Temple and Schur bounds for Cu₃Ni₂ as a 5-site fragment of the triangular lattice

Sites 1, 5 are Ni²⁺ (s = 1); sites 2, 3, 4 are Cu²⁺ (s = 1/2). H = Σ J Sᵢ·Sⱼ over 6 bonds (model values, cm⁻¹):
J = 70 on 3–4
J = 60 on 3–5, 4–5
J = 20 on 1–2
J = 18 on 2–4
J = 15 on 2–3
Bound E(S), the lowest energy of total spin S, and find the ground state's spin.

Bounds are rounded outwards (lower ones down, upper ones up), and the terms of Schur's sum are rounded up. Errors and differences come from the printed numbers.

With S(…) summing spins, H is H₀ = 20 S₁·S₂ + 70 S₃·S₄ + 60 S(3,4)·S₅ plus V = 15 S₂·S₃ + 18 S₂·S₄. If S(1,2), S(3,4) and S(3,4,5) have spins a, b and c, H₀ has Kambe's levels ε = 10 a(a+1) + 5 b(b+1) + 30 c(c+1) − 140. Piece by piece,
  15 S₂·S(3,4) ≥ −15×(1/2)×(1 + 1) = −15
  3 S₂·S₄ ≥ −3×(1/2)×(1/2 + 1) = −2.25
Pairs in several pieces get their full J: 15 + 3 = 18 on 2–4. So V ≥ −15 − 2.25 = −17.25.

By Weyl, a sector's nth level is at least its nth ε − 17.25; ρ is this bound for n = 2. Its first Kambe state has ⟨H⟩ = η ≥ E, where each bond of V adds J × projection factors × the dot product of the groups it joins. V's squared elements w to other states follow from 6j symbols, and only nonzero ones are listed. Temple gives E ≥ η − Σw/(ρ − η) if η < ρ. The Schur complement gives E ≥ L if L < ρ and Σ w/(ε − 17.25 − L) ≤ η − L.

S = 1/2, 6 multiplets: (a, b, c) = (1/2, 1, 0) at ε = −122.5, (1/2, 0, 1) at −72.5, (1/2, 1, 1) at −62.5, (3/2, 0, 1) at −42.5, …
  η = −122.5 + 0 + 0 = −122.5, and ρ = −89.75.
  To (1/2, 0, 1) at −72.5: w = (15 − 18)²×1/144 = 0.0625
  To (1/2, 1, 1) at −62.5: w = (15 + 18)²×1/72 = 15.125
  To (3/2, 0, 1) at −42.5: w = (15 − 18)²×1/18 = 0.5
  To (3/2, 1, 1) at −32.5: w = (15 + 18)²×1/9 = 121
  Temple: E ≥ −122.5 − 136.6875/32.75 ≥ −126.68.
  Schur: L = −124.47 works, as 0.0625/34.72 + 15.125/44.72 + 0.5/64.72 + 121/74.72 ≤ 0.002 + 0.339 + 0.008 + 1.62 = 1.969 ≤ 1.97.

S = 3/2, 7 multiplets: (a, b, c) = (3/2, 1, 0) at ε = −92.5, (1/2, 0, 1) at −72.5, (1/2, 1, 1) at −62.5, (3/2, 0, 1) at −42.5, …
  η = −92.5 + 0 + 0 = −92.5, and ρ = −89.75.
  To (1/2, 0, 1) at −72.5: w = (15 − 18)²×1/36 = 0.25
  To (1/2, 1, 1) at −62.5: w = (15 + 18)²×1/18 = 60.5
  To (3/2, 0, 1) at −42.5: w = (15 − 18)²×5/144 = 0.3125
  To (3/2, 1, 1) at −32.5: w = (15 + 18)²×5/72 = 75.625
  Temple: E ≥ −92.5 − 136.6875/2.75 ≥ −142.21, worse than Weyl's −109.75.
  Schur: L = −97.53 works, as 0.25/7.78 + 60.5/17.78 + 0.3125/37.78 + 75.625/47.78 ≤ 0.033 + 3.403 + 0.009 + 1.583 = 5.028 ≤ 5.03.

Diagonalization certifies −124.23681 ≤ E(1/2) ≤ −124.23680. Errors from that upper end, relative to η − E ≈ −122.5 + 124.2368 = 1.7368, with Schur and Ritz keeping the lowest Kambe states exactly:
  Weyl: ≥ −139.75 (893%)
  Temple: ≥ −126.68 (141%)
  1 state: ≥ −124.47 (13%), ≤ −122.5 (100%)
  2 states: ≥ −124.47 (13%), ≤ −122.50 (100%)
  3 states: ≥ −124.45 (12%), ≤ −122.74 (86%)
  5 states: ≥ −124.23682 (<0.01%), ≤ −124.23664 (<0.01%)
Second-order perturbation theory, −122.5 − 0.0625/50 − 15.125/60 − 0.5/80 − 121/90 ≈ −124.10, is too high by 7.9% of η − E.

For other spins Weyl gives E(5/2) ≥ −59.75 from (3/2, 0, 1), E(7/2) ≥ 70.25 from (3/2, 1, 2). So S = 1/2 is lowest, by between −97.53 + 124.2368 = 26.7068 and −92.5 + 124.23681 = 31.73681 cm⁻¹.